Uncertainty principles compared for a three-term power-law potential in three dimensions

(a) A particle in three dimensions has H = −∇² + V with V = 2r² − r/2 − 4/r (ħ²/2m = 1). E₀ is its lowest energy. Find which inequalities for the kinetic energy T bound E₀, and how well.
(b) As in (a), with V = 2r² − r − 4/r.

Bounds are rounded outwards (lower ones down, upper ones up). Gaps and percentages come from the rounded numbers as printed.

(a) The ground state has no node, so work among radial states. Here ∇²ψ = ψ″ + 2ψ′/r, with weight r².

The radial field r^q has divergence (q + 2)r^(q − 1), so Cauchy–Schwarz gives 4T⟨r^(2q)⟩ ≥ (q + 2)²⟨r^(q − 1)⟩². The power means ⟨r^k⟩^(1/k) grow with k.

Hardy, q = −1. T ≥ (1/4)⟨1/r²⟩, so H ≥ U = 2r² − r/2 − 4/r + 1/(4r²), and
  r²(U + 513/32) = 2r⁴ − r³/2 + 513r²/32 − 4r + 1/4 = (r − 1/8)²(2r² + 16) ≥ 0
gives E₀ ≥ −513/32 > −16.032.

Coulomb, q = 0. With s = 1/⟨1/r⟩, T ≥ 1/s². But ⟨r⟩ ≥ s points the wrong way for −r/2, so the minimum of 2s² − s/2 − 4/s + 1/s², about −3.777, is not shown to be a bound.

Heisenberg, q = 1. With s = √⟨r²⟩, T ≥ 9/(4s²). But ⟨1/r⟩ ≥ 1/s points the wrong way for −4/r, so the minimum of 2s² − s/2 − 4/s + 9/(4s²), about −0.6050, is not shown to be a bound. Numerically it lies above E₀.

Sharing T. A share α holds off the attraction, as αT − 4⟨1/r⟩ ≥ −4/α by q = 0, and the rest uses q = 1, with s = √⟨r²⟩ and T ≥ 9/(4s²). The best share is near 0.87. For α = 5/6 the rest is at least F = 2s² − s/2 + 3/(8s²), and
  s²(F − 11/8) = 2s⁴ − s³/2 − 11s²/8 + 3/8 = (s − 2/3)²(2s² + 13s/6 + 17/72) + (7/18)(s − 5/6)² ≥ 0
gives E₀ ≥ −24/5 + 11/8 = −137/40 = −3.425.

Upper bound. The mean energy of any trial state is at least E₀. The state ψ = e^(−ar) has ⟨rⁿ⁺¹⟩/⟨rⁿ⟩ = (n + 3)/(2a), and kinetic energy a². So ⟨H⟩ = a² + 6/a² − 3/(4a) − 4a, which has a minimum near a = 2.38, and a = 5/2 gives E₀ ≤ 25/4 + 24/25 − 3/10 − 10 = −309/100 = −3.09.

A more flexible state does better. Take ψ = (1 + 2r)φ with φ = e^(−10r/3), so that ψ′/φ = −20r/3 − 4/3. Averaging over the normalized φ², ⟨rⁿ⁺¹⟩/⟨rⁿ⟩ = 3(n + 3)/20, so ⟨1/r⟩ = 10/3, ⟨r⟩ = 9/20, ⟨r²⟩ = 27/100, ⟨r³⟩ = 81/400 and ⟨r⁴⟩ = 729/4000. Then
  norm = ⟨4r² + 4r + 1⟩ = 27/25 + 9/5 + 1 = 97/25
  kinetic = ⟨400r²/9 + 160r/9 + 16/9⟩ = 12 + 8 + 16/9 = 196/9
  potential = ⟨8r⁴ + 6r³ − 33r/2 − 16 − 4/r⟩ = 729/500 + 243/200 − 297/40 − 16 − 40/3 = −12782/375
and E₀ ≤ (196/9 − 12782/375)/(97/25) = −13846/4365 < −3.172.

So −3.425 ≤ E₀ ≤ −3.172, a gap of 4.6% of the kinetic energy (5.45). Numerically (uncertified) E₀ ≈ −3.1901. On the same scale the lower bounds −16.032 and −3.425 miss it by 236% and 4.3%, and the upper bounds −3.090 and −3.172 by 1.8% and 0.33%.

(b) Hardy, q = −1. T ≥ (1/4)⟨1/r²⟩, so H ≥ U = 2r² − r − 4/r + 1/(4r²), and
  r²(U + 129/8) = 2r⁴ − r³ + 129r²/8 − 4r + 1/4 = 2(r² − r/4)² + 16(r − 1/8)² ≥ 0
gives E₀ ≥ −129/8 = −16.125.

Coulomb, q = 0. With s = 1/⟨1/r⟩, T ≥ 1/s². But ⟨r⟩ ≥ s points the wrong way for −r, so the minimum of 2s² − s − 4/s + 1/s², about −4.013, is not shown to be a bound.

Heisenberg, q = 1. With s = √⟨r²⟩, T ≥ 9/(4s²). But ⟨1/r⟩ ≥ 1/s points the wrong way for −4/r, so the minimum of 2s² − s − 4/s + 9/(4s²), about −1.007, is not shown to be a bound. Numerically it lies above E₀.

Sharing T. A share α holds off the attraction, as αT − 4⟨1/r⟩ ≥ −4/α by q = 0, and the rest uses q = 1, with s = √⟨r²⟩ and T ≥ 9/(4s²). The best share is near 0.89. For α = 7/8 the rest is at least F = 2s² − s + 9/(32s²), and
  s²(F − 17/20) = 2s⁴ − s³ − 17s²/20 + 9/32 = 2(s² − s/4 − 3/10)² + (9/40)(s − 2/3)² + 1/800 ≥ 0
gives E₀ ≥ −32/7 + 17/20 = −521/140 > −3.722.

Upper bound. The state ψ = e^(−ar) has ⟨rⁿ⁺¹⟩/⟨rⁿ⟩ = (n + 3)/(2a), and kinetic energy a². So ⟨H⟩ = a² + 6/a² − 3/(2a) − 4a, which has a minimum near a = 2.33, and a = 7/3 gives E₀ ≤ 49/9 + 54/49 − 9/14 − 28/3 = −3025/882 < −3.429.

A more flexible state does better. Take ψ = (1 + 4r/3)φ with φ = e^(−3r), so that ψ′/φ = −4r − 5/3. Averaging over the normalized φ², ⟨rⁿ⁺¹⟩/⟨rⁿ⟩ = (n + 3)/6, so ⟨1/r⟩ = 3, ⟨r⟩ = 1/2, ⟨r²⟩ = 1/3, ⟨r³⟩ = 5/18 and ⟨r⁴⟩ = 5/18. Then
  norm = ⟨16r²/9 + 8r/3 + 1⟩ = 16/27 + 4/3 + 1 = 79/27
  kinetic = ⟨16r² + 40r/3 + 25/9⟩ = 16/3 + 20/3 + 25/9 = 133/9
  potential = ⟨32r⁴/9 + 32r³/9 − 2r²/3 − 73r/9 − 32/3 − 4/r⟩ = 80/81 + 80/81 − 2/9 − 73/18 − 32/3 − 12 = −4045/162
and E₀ ≤ (133/9 − 4045/162)/(79/27) = −1651/474 < −3.483.

So −3.722 ≤ E₀ ≤ −3.483, a gap of 4.6% of the kinetic energy (5.25). Numerically (uncertified) E₀ ≈ −3.5003. On the same scale the lower bounds −16.125 and −3.722 miss it by 240% and 4.2%, and the upper bounds −3.429 and −3.483 by 1.4% and 0.33%.